What does it cost to align the spins of Au⁶⁺?

The gold ion Au⁶⁺ has 73 electrons and a fixed nucleus, with H = Σᵢ(−½∇ᵢ² − 79/rᵢ) + W (continuum, nonrelativistic, atomic units), where W sums 1/rᵢⱼ over 2628 pairs. Bound the lowest energy E(S) at total spin S = 1/2, 11/2, 23/2, 33/2, 45/2, 55/2, 63/2, 71/2 and 73/2, and compare it with the ground state's, E₀.

Bounds, including those on the percentage cost of full polarization, are rounded outwards (lower ones down, upper ones up). Gaps and percentages come from the printed numbers.

The Hartree–Fock determinant [Xe] 4f¹⁴ 5d⁵ ⁶S gives E₀ ≤ −17856. A multiplet of spin S or more has a component with 73/2 + S electrons up and 73/2 − S down, which fill levels separately. Without W, shell n holds n² of each at −3120.5/n²:

S | up, by shell | down, by shell | Σ 1/(2n²) | E(S) ≥
1/2 | 1 + 4 + 9 + 16 + 7 | 1 + 4 + 9 + 16 + 6 | 213/50 | −26587
11/2 | 1 + 4 + 9 + 16 + 12 | 1 + 4 + 9 + 16 + 1 | 213/50 | −26587
23/2 | 1 + 4 + 9 + 16 + 18 | 1 + 4 + 9 + 11 | 3363/800 | −26236
33/2 | 1 + 4 + 9 + 16 + 23 | 1 + 4 + 9 + 6 | 1659/400 | −25885
45/2 | 1 + 4 + 9 + 16 + 25 + 4 | 1 + 4 + 9 | 73/18 | −25311
55/2 | 1 + 4 + 9 + 16 + 25 + 9 | 1 + 4 + 4 | 277/72 | −24011
63/2 | 1 + 4 + 9 + 16 + 25 + 13 | 1 + 4 | 265/72 | −22971
71/2 | 1 + 4 + 9 + 16 + 25 + 17 | 1 | 233/72 | −20197
73/2 | 1 + 4 + 9 + 16 + 25 + 18 | 0 | 11/4 | −17163

This already excludes S = 73/2 for the ground state. Smearing the 73 electrons to Gaussians of width s lowers their repulsion, and their difference from a screening charge (charges q shaped like exp(−r²/a²)) has a positive Coulomb energy. Dropping that square gives Onsager's inequality W ≥ Σᵢu(rᵢ) − D, with u(r) = maxₛ[Σq erf(r/√(a² + s²))/r − 1/(√(2π)s)] and D = ΣΣqq′/√(π(a² + a′²)). That leaves independent electrons, whose lowest levels we add up. In −½∇² − 79/r + u with no condition on the spin, (q, a) = (3.8, 0.027), (14.8, 0.1), (32.5, 0.31), (21.6, 0.81) gives D ≤ 6872.64 and, per electron, the lower bounds 1s² −2714.53, 2s² −460.24, 2p⁶ −444.18, 3s² −111.94, 3p⁶ −104.03, 3d¹⁰ −88.89, 4s² −27.28, 4p⁶ −23.79, 4d¹⁰ −17.25, 4f¹⁴ −8.40, 5s² −7.13, 5p⁶ −5.93, 5d⁵ −3.92, so E₀ ≥ −11308.42 − 6872.64 ≥ −18182.

Refitting the screening for each S, and taking a determinant of that spin, brackets each excitation energy:

S | determinant | E(S) ≤ | E(S) ≥ | E(S) − E₀
1/2 | [Xe] 4f¹⁴ 5d⁵ | −17856 | −18182 | 0 to 326
11/2 | [Kr] 4d¹⁰ 4f¹⁴ 5s² 5p³ 5d⁵ 6s 6p² | −17847 | −18171 | 0 to 335
23/2 | [Kr] 4d¹⁰ 4f⁹ 5s 5p³ 5d⁵ 5f⁵ 6s 6p³ | −17807 | −18122 | 0 to 375
33/2 | [Kr] 4d⁷ 4f⁷ 5s 5p³ 5d⁵ 5f⁷ 6s 6p³ 6d³ | −17730 | −18035 | 0 to 452
45/2 | [Ar] 3d¹⁰ 4s 4p³ 4d⁵ 4f⁷ 5s 5p³ 5d⁵ 5f⁷ 5g⁴ 6s 6p³ 6d⁵ | −17561 | −17850 | 6 to 621
55/2 | [Ar] 3d⁵ 4s 4p³ 4d⁵ 4f⁷ 5s 5p³ 5d⁵ 5f⁷ 5g⁹ 6s 6p³ 6d⁵ | −17033 | −17296 | 560 to 1149
63/2 | [Ne] 3s 3p³ 3d⁵ 4s 4p³ 4d⁵ 4f⁷ 5s 5p³ 5d⁵ 5f⁷ 5g⁹ 6s 6p³ 6d⁵ 6f⁴ | −16510 | −16747 | 1109 to 1672
71/2 | 1s² 2s 2p³ 3s 3p³ 3d⁵ 4s 4p³ 4d⁵ 4f⁷ 5s 5p³ 5d⁵ 5f⁷ 5g⁹ 6s 6p³ 6d⁵ 6f⁷ 7s | −14503 | −14687 | 3169 to 3679
73/2 | 1s 2s 2p³ 3s 3p³ 3d⁵ 4s 4p³ 4d⁵ 4f⁷ 5s 5p³ 5d⁵ 5f⁷ 5g⁹ 6s 6p³ 6d⁵ 6f⁷ 7s 7p | −11694 | −11847 | 6009 to 6488

Here are the certificates for four of these rows. For S = 33/2, (q, a) = (3.9, 0.028), (14.8, 0.1), (28.6, 0.3), (24.7, 1) and D ≤ 6259.53 (the unrounded sum of self-energies near 217, 874, 1088, 243 and cross terms near 627, 418, 109, 1510, 410, 763). For S = 45/2, (q, a) = (3.5, 0.026), (13.4, 0.094), (24.4, 0.26), (30.4, 0.95) and D ≤ 5955.11 (the unrounded sum of self-energies near 188, 762, 914, 388 and cross terms near 543, 369, 126, 1334, 481, 850). For S = 63/2, (q, a) = (3.2, 0.025), (11.3, 0.086), (23.7, 0.31), (33.3, 0.93) and D ≤ 5116.63 (the unrounded sum of self-energies near 163, 592, 723, 476 and cross terms near 456, 275, 129, 939, 455, 908). For S = 73/2, (q, a) = (3.6, 0.041), (13.5, 0.15), (29.6, 0.44), (26, 1.2) and D ≤ 4319.57 (the unrounded sum of self-energies near 126, 485, 794, 225 and cross terms near 353, 272, 88.0, 970, 328, 679). Lower bounds on the filled levels:

subshell | S = 33/2 | S = 45/2 | S = 63/2 | S = 73/2
1s | 1↑ 1↓ −2727.02 | 1↑ 1↓ −2734.56 | 1↑ 1↓ −2770.12 | 1↑ −2856.83
2s | 1↑ 1↓ −471.89 | 1↑ 1↓ −479.30 | 1↑ 1↓ −510.69 | 1↑ −554.48
2p | 3↑ 3↓ −455.77 | 3↑ 3↓ −463.45 | 3↑ 3↓ −495.90 | 3↑ −546.17
3s | 1↑ 1↓ −123.29 | 1↑ 1↓ −129.43 | 1↑ −149.51 | 1↑ −166.94
3p | 3↑ 3↓ −115.43 | 3↑ 3↓ −121.68 | 3↑ −142.75 | 3↑ −162.06
3d | 5↑ 5↓ −100.42 | 5↑ 5↓ −106.87 | 5↑ −130.46 | 5↑ −152.53
4s | 1↑ 1↓ −35.98 | 1↑ −40.35 | 1↑ −48.60 | 1↑ −55.63
4p | 3↑ 3↓ −32.47 | 3↑ −36.86 | 3↑ −45.35 | 3↑ −52.89
4d | 5↑ 2↓ −25.93 | 5↑ −30.37 | 5↑ −39.48 | 5↑ −47.55
4f | 7↑ −17.25 | 7↑ −21.85 | 7↑ −32.11 | 7↑ −39.83
5s | 1↑ −11.28 | 1↑ −13.07 | 1↑ −15.80 | 1↑ −18.41
5p | 3↑ −9.84 | 3↑ −11.55 | 3↑ −14.27 | 3↑ −16.97
5d | 5↑ −7.27 | 5↑ −8.84 | 5↑ −11.52 | 5↑ −14.21
5f | 7↑ −4.21 | 7↑ −5.52 | 7↑ −8.01 | 7↑ −10.31
5g | empty | 4↑ −2.45 | 9↑ −3.86 | 9↑ −5.52
6s | 1↑ −4.10 | 1↑ −4.63 | 1↑ −5.40 | 1↑ −6.16
6p | 3↑ −3.59 | 3↑ −4.07 | 3↑ −4.79 | 3↑ −5.51
6d | 3↑ −2.74 | 5↑ −3.13 | 5↑ −3.74 | 5↑ −4.31
6f | empty | empty | 3↑ −2.55 | 7↑ −2.78
7s | empty | empty | 1↑ −2.63 | 1↑ −2.55
7p | empty | empty | empty | 1↑ −2.30

So E(33/2) ≥ −11774.55 − 6259.53 ≥ −18035, E(45/2) ≥ −11894.64 − 5955.11 ≥ −17850, E(63/2) ≥ −11629.67 − 5116.63 ≥ −16747 and E(73/2) ≥ −7527.22 − 4319.57 ≥ −11847. As −17850 > −17856, every ground state of Au⁶⁺ has S ≤ 43/2. S = 33/2 is not excluded: its determinant is 126 above the best one, but its gap is 305. Between neighbouring rows the bounds prove E(45/2) < E(55/2), E(55/2) < E(63/2), E(63/2) < E(71/2) and E(71/2) < E(73/2).

Each gap, split by evaluating the steps in the determinant, against its exchange energy X (uncertified):

S | gap | smearing loss | dropped square | the rest | X | gap/X
1/2 | 326 | 141 | 182 | 3 | 335 | 0.97
11/2 | 324 | 140 | 181 | 3 | 335 | 0.97
23/2 | 315 | 136 | 176 | 3 | 331 | 0.95
33/2 | 305 | 131 | 170 | 4 | 327 | 0.93
45/2 | 289 | 123 | 163 | 3 | 326 | 0.89
55/2 | 263 | 111 | 149 | 3 | 313 | 0.84
63/2 | 237 | 98 | 137 | 2 | 308 | 0.77
71/2 | 184 | 74 | 107 | 3 | 285 | 0.65
73/2 | 153 | 56 | 96 | 1 | 265 | 0.58

From S = 1/2 to 73/2 the antiparallel pairs, which no Fermi hole keeps apart, go from 1332 to 0, and the smearing loss from 42% to 21% of X. Full polarization costs between 33.6% and 35.7% of the total binding energy.